A donor in a parabolic wire and a transverse magnetic field

The confinement has ω_x = 1 and ω_z = 1, and B = 0.25 lies along z. In effective atomic units and without spin, H = ½(p + A)² + ½x² + ½z² − 1/r, with A = (0, 0.25x, 0). Enclose E, the lowest level with even parity under (x, y) → (−x, −y) and even parity under z → −z, in the 3D continuum.

Bounds, including intermediate ones, are rounded outwards (lower ones down, upper ones up). Gaps and percentages come from the printed numbers.

Expanded, H = H₀ − 1/r with H₀ = ½p² + 0.53125x² + ½z² + 0.25x p_y. Its normal modes have Ω⁴ − 1.0625Ω² = 0, or Ω = 0 and 1.0308; Ω = 1 along z. So its spectrum in the sector starts at E₀ ≈ 1.015.

By the diamagnetic inequality, 0.36(p + A)² − 1/r ≥ −0.5/0.72. The rest of H is at least 0.531, so E ≥ −0.164. Giving 0.36p² to the attraction puts its level n = 1 at −0.5/0.72. Then H₀ − 0.36p² has Ω⁴ − 0.2975Ω² = 0, or Ω = 0 and 0.5454; Ω = 0.5292 along z, so it's at least 0.537. Together, E ≥ −0.158. From above, the trial function e^(−λr) with nℓ, m = 1s, 0 has ⟨H⟩ = 0.5λ² − λ + (33/32)/λ², and λ = 1.6 gives E ≤ 0.083.

To prove E ≥ ε, show that H − ε has no negative eigenvalue. For a share t of the kinetic energy, write H − ε = [t(p² + λ²)/2 − 1/r] + W. The bracket is diagonal in the Sturmians, which are Coulomb functions with the common exponent λ and ⟨1/r⟩ = 1. Its entries are tλn − 1, with n = radial nodes + ℓ + 1, so only the first few are negative. If W ≥ 0, then W ≥ WP(PWP)⁻¹PW for any projector P (Aronszajn), and with P on a few Sturmians that leaves a finite matrix. For one function φ, with w = ⟨s, Wφ⟩ on each Sturmian s, the determinant changes sign, so that one negative eigenvalue is lifted, if ⟨φ, Wφ⟩ + Σw²/(tλn − 1) < 0. Sturmians left out of a table have w = 0.

Take t = 0.48, λ = 1.8 and ε = −0.049. Then H₀ − 0.24p² has Ω⁴ − 0.5525Ω² = 0, or Ω = 0 and 0.7433; Ω = 0.7211 along z, so it's at least 0.73220. That is at least ε + tλ²/2 = 0.7286, so W ≥ 0. For the single Sturmian φ with nℓ, m = 1s, 0,
  Wφ = [0.936/r − 1.571 + 0.53125x² + ½z² + 0.25x p_y]φ.
The table has each operator's element between s and φ at λ = 1. By scaling, w is their sum with the weights −1.571/1.8 ≈ −0.87278, 0.53125/1.8³ ≈ 0.091092, 0.5/1.8³ ≈ 0.085734 and 0.25/1.8 ≈ 0.13889, plus 0.936 for s = φ.
s (nℓ, m) | overlap | x² | z² | x p_y | w | tλn − 1 | w²/(tλn − 1)
1s, 0 | 1 | 1 | 1 | 0 | 0.24005 | −0.136 | −0.42371
2s, 0 | −√2/2 | −3√2/2 | −3√2/2 | 0 | 0.24204 | 0.728 | 0.080472
3s, 0 | 0 | √3 | √3 | 0 | 0.30627 | 1.592 | 0.058920
3d, 2 | 0 | 3/2 | 0 | 1/2 | 0.20608 | 1.592 | 0.026676
3d, 0 | 0 | −√6/2 | √6 | 0 | 0.098440 | 1.592 | 0.0060870
3d, −2 | 0 | 3/2 | 0 | −1/2 | 0.067193 | 1.592 | 0.0028360
4s, 0 | 0 | −1/2 | −1/2 | 0 | −0.088413 | 2.456 | 0.0031828
4d, 2 | 0 | −√6/4 | 0 | 0 | −0.055782 | 2.456 | 0.00127
4d, 0 | 0 | 1/2 | −1 | 0 | −0.040188 | 2.456 | 6.58e-4
4d, −2 | 0 | −√6/4 | 0 | 0 | −0.055782 | 2.456 | 0.00127
The last column and ⟨φ, Wφ⟩ = 0.24005 add up to −0.0023 < 0. That lifts the bracket's only negative entry, so E ≥ −0.049.

Now P takes all Sturmians with n ≤ N. The upper bound is Rayleigh–Ritz's in the same shells, with its own λ, and both are checked in interval arithmetic.
N | functions | λ | t | lower | upper | gap/binding | seconds, given λ
1 | 1 | 1.8 | 0.48 | −0.048 | 0.083 | 0.13 | 0.01
2 | 2 | 2.4 | 0.306 | −0.039 | 0.031 | 0.068 | 0.02
3 | 6 | 1.9 | 0.435 | −0.0221 | −0.0079 | 0.014 | 0.02
5 | 19 | 3 | 0.205 | −0.0174 | −0.01468 | 0.0026 | 0.02
7 | 44 | 2.5 | 0.28 | −0.01572 | −0.015441 | 2.7e-4 | 0.02
10 | 110 | 3 | 0.2 | −0.015551 | −0.0155329 | 1.8e-5 | 0.04
14 | 280 | 2.5 | 0.28 | −0.01553854 | −0.01553811 | 4.2e-7 | 0.2
With E₀ ≈ 1.015388203, the binding energy obeys 1.03092631 ≤ E₀ − E ≤ 1.03092675, and relative gaps use its lower end. The earlier lower bounds fall short of the best upper one by 14% (diamagnetic inequality), 14% (shared kinetic energy) and 3.2% (one-function projection).

Perturbation theory from −1/2 adds 33/32 at first order, and −3.811 (ℓ = 0) and −463/512 (ℓ = 2) at second order. Its total, −4.18, is below the best lower bound by 404% of the binding energy.

Keeping only the lowest angular momenta, at N = 10 and the same λ, with t searched afresh:
max ℓ | its weight in ψ at N = 14 (uncertified) | lower | upper
0 | 0.9786 | −0.036 | 0.021
2 | 0.0203 | −0.0175 | −0.0127
4 | 9.9e-4 | −0.01581 | −0.01524
6 | 7.3e-5 | −0.015583 | −0.015502

The best Ritz function's moments (uncertified), with the first trial's in brackets, are ⟨1/r⟩ ≈ 1.41 (1.60), ⟨x²⟩ ≈ 0.336 (0.391), ⟨y²⟩ ≈ 0.585 (0.391), ⟨z²⟩ ≈ 0.338 (0.391) and ⟨L_z⟩ ≈ 0.0222 (0).

Varying B:
B | E₀ | binding at least | at most
0.0875 | 1.002 | 1.0233 | 1.0234
0.175 | 1.008 | 1.0265 | 1.0266
0.25 | 1.015 | 1.0309 | 1.0310
0.35 | 1.030 | 1.0389 | 1.0390

The sector's lowest level of H + gz² is concave in g, and its slope is the mean ⟨z²⟩. So the chords between lower bounds at ±g and E ≤ −0.01553811 enclose that mean.
g | lower at g | lower at −g | mean ≥ | ≤
0.1 | 0.01727087 | −0.05058927 | 0.328 | 0.351
0.01 | −0.01216505 | −0.01893428 | 0.3373 | 0.3397
0.002 | −0.01486208 | −0.01621590 | 0.33801 | 0.33890